Delsarte–Yudin bounds for 130 particles on the sphere S² with the long-range repulsion −r

N = 130 classical particles lie on the unit sphere in ℝ³, and r is the chord between two. The energy E sums −r over all 8385 pairs, and E₀ is its minimum.

Bounds are rounded outwards (lower ones down, upper ones up). Gaps come from the printed bounds.

With t = x·y = 1 − r²/2, a pair has f(t) = −(2 − 2t)^(1/2). The zonal polynomials of S² are P₁ = t, P₂ = (3t² − 1)/2, P₃ = (5t³ − 3t)/2, P₄ = (35t⁴ − 30t² + 3)/8, P₅ = (63t⁵ − 70t³ + 15t)/8, P₆ = (231t⁶ − 315t⁴ + 105t² − 5)/16, P₇ = (429t⁷ − 693t⁵ + 315t³ − 35t)/16, … By the addition theorem, each structure factor S_k = 1 + (1/65) Σ_pairs P_k(t) is a sum of squares. For h = Σ c_k P_k,
E = 8450 c₀ − 65 h(1) + Σ_pairs (f − h) + 65 Σ_(k≥1) c_k S_k,
so E₀ ≥ 8450 c₀ − 65 h(1) if h ≤ f and c₁, c₂, … ≥ 0.

Where should h touch f? The uniform moments are ⟨t^j⟩ = 0, 1/3, 0, 1/5, 0, 1/7, 0, 1/9, 0, … If S₁ to S_m vanished, a particle's 129 partners would have Σ t^j = 130⟨t^j⟩ − 1 = −1, 127/3, −1, 25, −1, 123/7, −1, 121/9, −1, … up to j = m. Rule m, the Gauss or Radau quadrature for these sums, puts w partners at each root t of a polynomial. As f's derivatives are nonnegative, its Hermite interpolant there is an h ≤ f. Each has c_k ≥ 0, and proves E₀ ≥ 65 Σ w f. The last column is the rule's own 1 + Σ w P_(m+1)(t), which no real configuration can make negative. The table skips some m, and its entries are calculated from the unrounded t and w.
m | polynomial | t (w) | f(t) | lower bound | S_(m+1)
1 | 129t + 1 | −0.008 (129) | −1.420 | −11905 | −63
2 | (t + 1)(96t − 31) | −1 (32.24), 0.323 (96.76) | −2.000, −1.164 | −11511 | −70
3 | 189t² + 3t − 62 | −0.581 (64.48), 0.565 (64.52) | −1.778, −0.9329 | −11365 | −49
4 | (t + 1)(155t² − 59t − 31) | −1 (14.33), −0.296 (66.08), 0.676 (48.59) | −2.000, −1.610, −0.8045 | −11318.1 | −52
7 | 399t⁴ + 14t³ − 336t² − 6t + 33 | −0.862 (22.41), −0.346 (42.01), 0.328 (42.02), 0.845 (22.56) | −1.930, −1.641, −1.159, −0.5563 | −11273.3 | −35
13 | degree 7 | −0.950 (8.3), −0.745 (17.94), −0.414 (24.49), −0.013 (26.81), 0.387 (24.52), 0.720 (18.05), 0.929 (8.89) | −1.975, −1.868, −1.682, −1.424, −1.107, −0.7490, −0.3781 | −11262.830 | −24
19 | degree 10 | −0.975 (4.12), −0.872 (9.25), …, 0.621 (14.43), 0.815 (10.6), 0.944 (6.09) | −1.988, −1.935, …, −0.8705, −0.6086, −0.3350 | −11262.1172 | −7.5
20 | degree 11 | −1 (0.97), −0.946 (5.86), …, 0.628 (13.96), 0.817 (10.4), 0.944 (6.05) | −2.000, −1.973, …, −0.8624, −0.6054, −0.3345 | −11262.1129 | 2.6
At m = 21, the rule has a root outside (−1, 1). Rule 20 has S₂₂ = 26, S₂₃ = −3.3, S₂₄ = −8.6, S₂₅ = 0.73, S₂₆ = −1.1.

For an explicit h of degree 7, round the nodes to −0.9, −0.9, −0.3, −0.3, 0.3, 0.3, 0.8, 0.8 (doubled where h is tangent). Calculated unrounded and shown to 5 decimals, f's divided differences are
order 0: −1.94936, −1.94936, −1.61245, −1.61245, −1.18322, −1.18322, −0.63246, −0.63246
order 1: 0.51299, 0.56151, 0.62017, 0.71539, 0.84515, 1.10152, 1.58114
order 2: 0.08087, 0.09777, 0.1587, 0.21627, 0.51273, 0.95924
order 3: 0.02816, 0.05077, 0.09595, 0.26951, 0.89301
order 4: 0.01884, 0.03765, 0.15778, 0.56681
order 5: 0.01567, 0.07067, 0.37184
order 6: 0.03235, 0.17716
order 7: 0.08518
h = −1.94936 + 0.51299(t + 0.9) + 0.08087(t + 0.9)² + 0.02816(t + 0.9)²(t + 0.3) + 0.01884(t + 0.9)²(t + 0.3)² + 0.01567(t + 0.9)²(t + 0.3)²(t − 0.3) + 0.03235(t + 0.9)²(t + 0.3)²(t − 0.3)² + 0.08518(t + 0.9)²(t + 0.3)²(t − 0.3)²(t − 0.8)
= −1.41452 + 0.70692t + 0.18434t² + 0.093t³ + 0.0016t⁴ + 0.0049t⁵ + 0.11753t⁶ + 0.08518t⁷
= −1.33597 + 0.79322 P₁ + 0.17978 P₂ + 0.07552 P₃ + 0.037 P₄ + 0.0181 P₅ + 0.00814 P₆ + 0.00318 P₇.
Here f − h = (t + 0.9)²(t + 0.3)²(t − 0.3)²(t − 0.8)² f⁽⁸⁾(ξ)/40320 ≥ 0, h(1) = −0.221 and E₀ ≥ −11275.

Rule 20 violates S₂₃ ≥ 0. Linear programs go further, with h ≤ f proved in interval arithmetic.
degree | k > 20 held at S_k ≈ 0 | nearest shells t (w) with w ≥ 0.01, uncertified | lower bound | next S_k ≤ −0.002 (k ≤ 50) | seconds
23 | 23 | 0.628 (13.94), 0.817 (10.4), 0.944 (6.05) | −11262.1128 | S₂₄ = −12 | 0.1
24 | 23, 24 | 0.63 (13.82), 0.817 (10.36), 0.944 (6.04) | −11262.1122 | S₂₅ = −11 | 0.1
25 | 23, 24, 25 | 0.632 (13.63), 0.817 (10.31), 0.944 (6.03) | −11262.1116 | S₂₆ = −14 | 0.1
26 | 23, 24, 25, 26 | 0.636 (13.19), 0.818 (10.23), 0.944 (6.02) | −11262.1107 | S₂₇ = −14 | 0.1
50 | 23, 24, 25, 26, 27, 28, 29, 30, 31, 32, 33, 34, 35, 37, 39, 40, 41, 42, 46, 47, 48, 49, 50 | 0.787 (5.77), 0.838 (5.4), 0.945 (5.88) | −11262.1031 | – | 0.3

The best of 1000 numerical descents has, numerically, the point group C2, 65 kinds of site and the Delaunay coordinations 5 (×12), 6 (×118), with t from −0.999 to 0.953. Its verified energy gives −11262.1031 ≤ E₀ ≤ −11262.0786. Random positions average −11180.00, so the correlation energy (the amount that the upper bound saves) is 82.08. Relative to the correlation energy, the gap is 783% at degree 1, 303% at 2, 125% at 3, 68% at 4, 14% at 7, 0.92% at 13, 0.047% at 19, 0.042% at 20, 0.042% at 23, 0.041% at 24, 0.040% at 25, 0.039% at 26 and 0.030% at 50.

Of the remaining gap of 0.0245, Σ (f − h) supplies 45.7% (all shares are uncertified, and from unrounded values). Here the trial's pairs are assigned to the relaxed optimum's nearest shell in t, for the first 7 of 22:
r | partners, relaxed | partners, trial | share of gap
0.332 | 5.88 | 5.91 | 36.3%
0.569 | 5.40 | 5.42 | 3.4%
0.653 | 5.77 | 6.06 | 0.5%
0.851 | 9.70 | 9.6 | 0.2%
0.946 | 5.45 | 5.66 | under 0.1%
1.073 | 3.10 | 3.82 | under 0.1%
1.124 | 10.4 | 9.2 | under 0.1%
The S_k supply 54.3%, with 30.7% from those that the next table leaves out. Forbidding P_k at degree 50 adds the last column to the relative gap. A 0 means zero within the solvers' tolerance.
k | c_k | relaxed S_k | trial S_k | share of gap | loss
1 | 0.799 | 0 | 0 | 0% | 4700%
2 | 0.189 | 0 | 3.8×10⁻⁸ | under 0.1% | 626%
16 | 0.000444 | 0 | 0.056 | 6.6% | 0.25%
17 | 0.000244 | 0 | 0.089 | 5.8% | 0.14%
18 | 0.000106 | 0 | 0.058 | 1.6% | 0.063%
19 | 4.07×10⁻⁵ | 0 | 0.21 | 2.2% | 0.020%
20 | 0 | 0.37 | 3.8 | 0% | 0
21 | 0 | 13 | 8.8 | 0% | 0
22 | 0 | 4.2 | 2.9 | 0% | 0
23 | 2.02×10⁻⁵ | 0 | 0.53 | 2.9% | 0.0048%
24 | 2.74×10⁻⁵ | 0 | 0.61 | 4.5% | 0.0066%

No slack term can exceed the gap, so a ground state has every r ≥ 0.12 (by interval bounds on the last f − h; the trial's least is 0.307) and S₁ ≤ 0.0245/(65c₁) ≤ 0.00048, or |Σx| ≤ 0.25.